Four spin-½ fermions on a ring with a barrier

Four spin-½ fermions (ħ = m = 1) move in the continuum on a ring of circumference 8, with −4 ≤ x ≤ 4, in the potential v(x) = χ[−0.5, 0.5], where χ is 1 on its interval and 0 elsewhere. They have the Rydberg-dressed repulsion w(r) = 0.5/[1 + (r/2)⁶] along the chord r = (8/π)|sin(πΔx/8)|. E is the lowest singlet without flux. What does a flux Φ of half a quantum do?

Bounds, including those on w and one-particle levels, are rounded outwards (lower ones down, upper ones up). Tabulated gaps come from the printed numbers.

The lowest one-particle levels are:
Φ | orbital | free wavenumber | energy to first order in v | certified at least
0 | 1 | 0 | 0 + 0.125 | 0.056
0 | 2, 3 | ±(1/4)π | 0.308 + 0.125 ± 0.113 | 0.319, 0.516
0 | 4, 5 | ±(1/2)π | 1.234 + 0.125 ± 0.080 | 1.273, 1.467
½ | 1, 2 | ±(1/8)π | 0.077 + 0.125 ± 0.122 | 0.079, 0.228
½ | 3, 4 | ±(3/8)π | 0.694 + 0.125 ± 0.098 | 0.717, 0.926
Dropping w gives E ≥ 2 × 0.056 + 2 × 0.319 = 0.750, and w ≥ w(8/π) ≥ 0.095 for each of six pairs raises that to 1.320.

A preliminary trial state gives E ≤ 2.38. Bazley's inequality w ≥ P[P(w + c)⁻¹P]⁻¹P − c holds for any projection P and shift c > 0. If P keeps the orbital products with energy under the cutoff 2.38 + 6c, all others stay at or above 2.38, and a finite matrix gives the bound. Projected singly, the pairs in the orbitals (1,1,2,2), even or odd under exchange, would trade means for harmonic means:
pair | number | ⟨w⟩ | 1/⟨1/(w + 0.15)⟩ − 0.15
(1,1) even | 1 | 0.347 | 0.285
(1,2) odd | 3 | 0.315 − 0.113 ≈ 0.202 | 0.169
(1,2) even | 1 | 0.315 + 0.113 ≈ 0.428 | 0.396
(2,2) even | 1 | 0.310 | 0.238
First order is about 0.750 + 0.347 + 3 × 0.202 + 0.428 + 0.310 ≈ 2.441. The cutoff 3.28 keeps 30 singlets and gives 2.372. The best trial state's main configurations in the first eight orbitals have these uncertified weights.
orbitals | energy | in that matrix's lowest state | in the best trial state
(1,1,2,2) | 2 × 0.056 + 2 × 0.319 = 0.750 | 0.9317 | 0.9339
(1,2,2,3) | 0.056 + 2 × 0.319 + 0.516 = 1.210 | 0.0502 | 0.0499
(1,2,3,4) | 0.056 + 0.319 + 0.516 + 1.273 = 2.164 | 0.0050 | 0.0047
(1,1,2,4) | 2 × 0.056 + 0.319 + 1.273 = 1.704 | 0.0051 | 0.0045
(1,2,2,5) | 0.056 + 2 × 0.319 + 1.467 = 2.161 | 0.0040 | 0.0036
(2,2,3,3) | 2 × 0.319 + 2 × 0.516 = 1.670 | 0.0027 | 0.0021
(2,3,3,4) | 0.319 + 2 × 0.516 + 1.273 = 2.624 | 0.0003 | 0.0003
all others | – | 0.0010 | 0.0010

Rayleigh–Ritz gives upper bounds, and gaps are relative to w's effect, 1.63.
c | cutoff | states | lower | upper | gap | time
0.15 | 3.28 | 30 | 2.3720 | 2.3791 | 0.44% | 60 ms
0.5 | 5.38 | 100 | 2.3766 | 2.3784 | 0.11% | 90 ms
1 | 8.38 | 261 | 2.37787 | 2.37823 | 0.022% | 0.18 s
2 | 14.38 | 826 | 2.378143 | 2.378168 | 0.0015% | 0.77 s
At the fixed cutoff 8.38, c = 0.05 gives 2.37685, c = 0.5 gives 2.37765, c = 1 gives 2.37787 and c = 1.1 gives only the omitted states' 8.38 − 6 × 1.1 = 1.78. Altogether 2.378143 ≤ E ≤ 2.378168. Even without w, the enclosures of the orbital energies would leave a gap of 8.2×10⁻⁶.

The same method encloses the other states.
state | bound without w | main orbitals and weight | lower | upper | minus E
lowest triplet at Φ = 0 | 0.947 | (1,1,2,3), 98% | 2.605914 | 2.605950 | [0.227746, 0.227807]
lowest quintet at Φ = 0 | 2.164 | (1,2,3,4), over 99% | 3.733065 | 3.733095 | [1.354897, 1.354952]
lowest singlet at Φ = ½ | 0.614 | (1,1,2,2), 96% | 2.248905 | 2.248938 | [−0.129263, −0.129205]
lowest triplet at Φ = ½ | 1.103 | (1,1,2,3), 97% | 2.771266 | 2.771296 | [0.393098, 0.393153]
lowest quintet at Φ = ½ | 1.950 | (1,2,3,4), over 99% | 3.521463 | 3.521497 | [1.143295, 1.143354]
The flux lowers the ground state by between 0.129205 and 0.129263. The ground state is a singlet at both fluxes.

Other repulsions give:
w | ground state at Φ = 0 | at Φ = ½ | shift
0.05/[1 + (r/2)⁶] | singlet [0.92029, 0.92031] | singlet [0.78356, 0.78358] | [−0.13675, −0.13671]
0.125/[1 + (r/2)⁶] | singlet [1.16955, 1.16957] | singlet [1.03282, 1.03285] | [−0.13675, −0.13670]
0.25/[1 + (r/2)⁶] | singlet [1.57824, 1.57827] | singlet [1.44304, 1.44308] | [−0.13523, −0.13516]
0.75/[1 + (r/2)⁶] | singlet [3.16303, 3.16309] | singlet [3.04098, 3.04105] | [−0.12211, −0.12198]